A biaxial molecular magnet of spin 17/2 in a tilted field: bounds from sums of squares

A giant spin has the anisotropy D S_z² + E′(S_x² − S_y²), with D = −1 and E′ = −0.2, so that z is its easy axis and y its hard one. The Zeeman field is (8, 0, 1.5). On the 18 states of S = 17/2, with [S_x, S_y] = iS_z,
H = −0.2 S_x² + 0.2 S_y² − S_z² − 8 S_x − 1.5 S_z.
Bound the lowest eigenvalue E.

Bounds are rounded outwards (lower ones down, upper ones up). Gaps and percentages come from the printed numbers, unless stated otherwise.

A coherent state along the unit vector n has ⟨S_x²⟩ = 68 n_x² + 4.25, so ⟨H⟩ = −13.6 n_x² + 13.6 n_y² − 68 n_z² − 68 n_x − 12.75 n_z − 4.25. At n = (0.55, 0, √0.6975), E ≤ −103.842. At the unrounded minimum the curvatures of ⟨H⟩/S are 10.747 and 20.993, so harmonic fluctuations would lower its −103.8426 by (√20.993 − √10.747)²/4, to −104.2674 (uncertified). With m the projection on the unrounded best n, the states m = 15/2 and 13/2 lie 15.9 and 30.5 above m = 17/2, and |⟨17/2|H|13/2⟩| ≈ 3.73. Mixing m ≥ 13/2 gives E ≤ −104.2974, m ≥ 9/2 gives E ≤ −104.3337 and m ≥ 1/2 gives E ≤ −104.3404.

Berezin–Lieb. H is an integral over coherent-state projectors, which resolve the identity, of a function found by S_x → 9.5 n_x and S_x² → 9.5·10 n_x² − 4.75. So E is at least that function's minimum on the sphere. The function is −19 n_x² + 19 n_y² − 95 n_z² − 76 n_x − 14.25 n_z + 4.75. Adding 102.98 (n² − 1) and completing squares, E ≥ 4.75 − 102.98 − 38²/83.98 − 7.125²/7.98 ≥ −121.787.

Real squares. Adding 1.096 times the Casimir S_x² + S_y² + S_z² = 80.75 gives H + 88.502 = 0.896 S_x² + 1.296 S_y² + 0.096 S_z² − 8 S_x − 1.5 S_z. Completing each square, E ≥ −88.502 − 4²/0.896 − 0.75²/0.096 ≥ −112.219. Equality would need the sharp values S_x ≈ 4.46, S_y = 0 and S_z ≈ 7.81, against ΔS_x ΔS_y ≥ |⟨S_z⟩|/2 ≈ 3.905.

Complex squares are positive too, and bring in the commutators:
A = 0.8354 S_x + 1.006 iS_y − 3.98545, A†A = 0.69789316 S_x² + 1.012036 S_y² − 6.65888986 S_x − 0.8404124 S_z + 15.8838117025,
B = 0.0354 S_z − 0.0291 iS_y − 0.247, B†B = 0.00084681 S_y² + 0.00125316 S_z² − 0.00103014 S_x − 0.0174876 S_z + 0.061009.
With 1.0354 times the Casimir,
H + 83.60855 = 0.8354 S_x² + 1.2354 S_y² + 0.0354 S_z² − 8 S_x − 1.5 S_z = A†A/0.8354 + B†B/0.0354 + r S_y² − 3.98545²/0.8354 − 0.247²/0.0354,
where r = 1.2354 − 1.006²/0.8354 − 0.0291²/0.0354 ≈ 4.0×10⁻⁵ > 0. So E ≥ −83.60855 − 3.98545²/0.8354 − 0.247²/0.0354 ≥ −104.3454.

Diagonalization gives E ≤ −104.340652, which is about 0.498 below the best coherent state's −103.8426. Gaps are shares of that 0.498. The ground state's unrounded moments give ⟨A†A/0.8354⟩ ≈ 0.00031, ⟨B†B/0.0354⟩ ≈ 0.0043 and ⟨r S_y²⟩ ≈ 0.00012. The harmonic estimate is too high by 15%. The best sums of squares of polynomials of degree d in the spin give these bounds, beside the (uncertified) moments of their dual solutions. Each row has its own certificate, which isn't printed, so d = 1 can beat the rounded squares above.
d | operators | E ≥ | gap | ⟨S_x²⟩ | ⟨S_y²⟩ | ⟨S_z²⟩ | ⟨S_x⟩ | ⟨S_z⟩ | time
1 | 4 | −104.345264 | 0.93% | 26.98 | 2.90 | 50.87 | 4.77 | 6.99 | 20 ms
2 | 9 | −104.340707 | 0.011% | 26.93 | 2.91 | 50.90 | 4.77 | 6.99 | 60 ms
3 | 16 | −104.340654 | 0.00040% | 26.93 | 2.91 | 50.90 | 4.77 | 6.99 | 0.1 s
exact | – | −104.340653 | – | 26.93 | 2.91 | 50.90 | 4.77 | 6.99 | –

For other spins, with the linear terms multiplied by S/8.5, the energy, that scale and each method's gap are below. The row S = 17/2 uses the figures above, and the others unrounded ones.
S | E ≤ | scale | Berezin–Lieb | real squares | d = 1 | d = 2
2 | −6.217 | 0.248 | 1908% | 668% | 330% | ≤0.01%
4 | −23.575 | 0.309 | 2808% | 1163% | 259% | 0.56%
17/2 | −104.340 | 0.498 | 3503% | 1582% | 0.93% | 0.011%
17 | −414.284 | 0.906 | 3747% | 1758% | 0.69% | ≤0.01%
34 | −1651.418 | 1.74 | 3856% | 1843% | 0.39% | ≤0.01%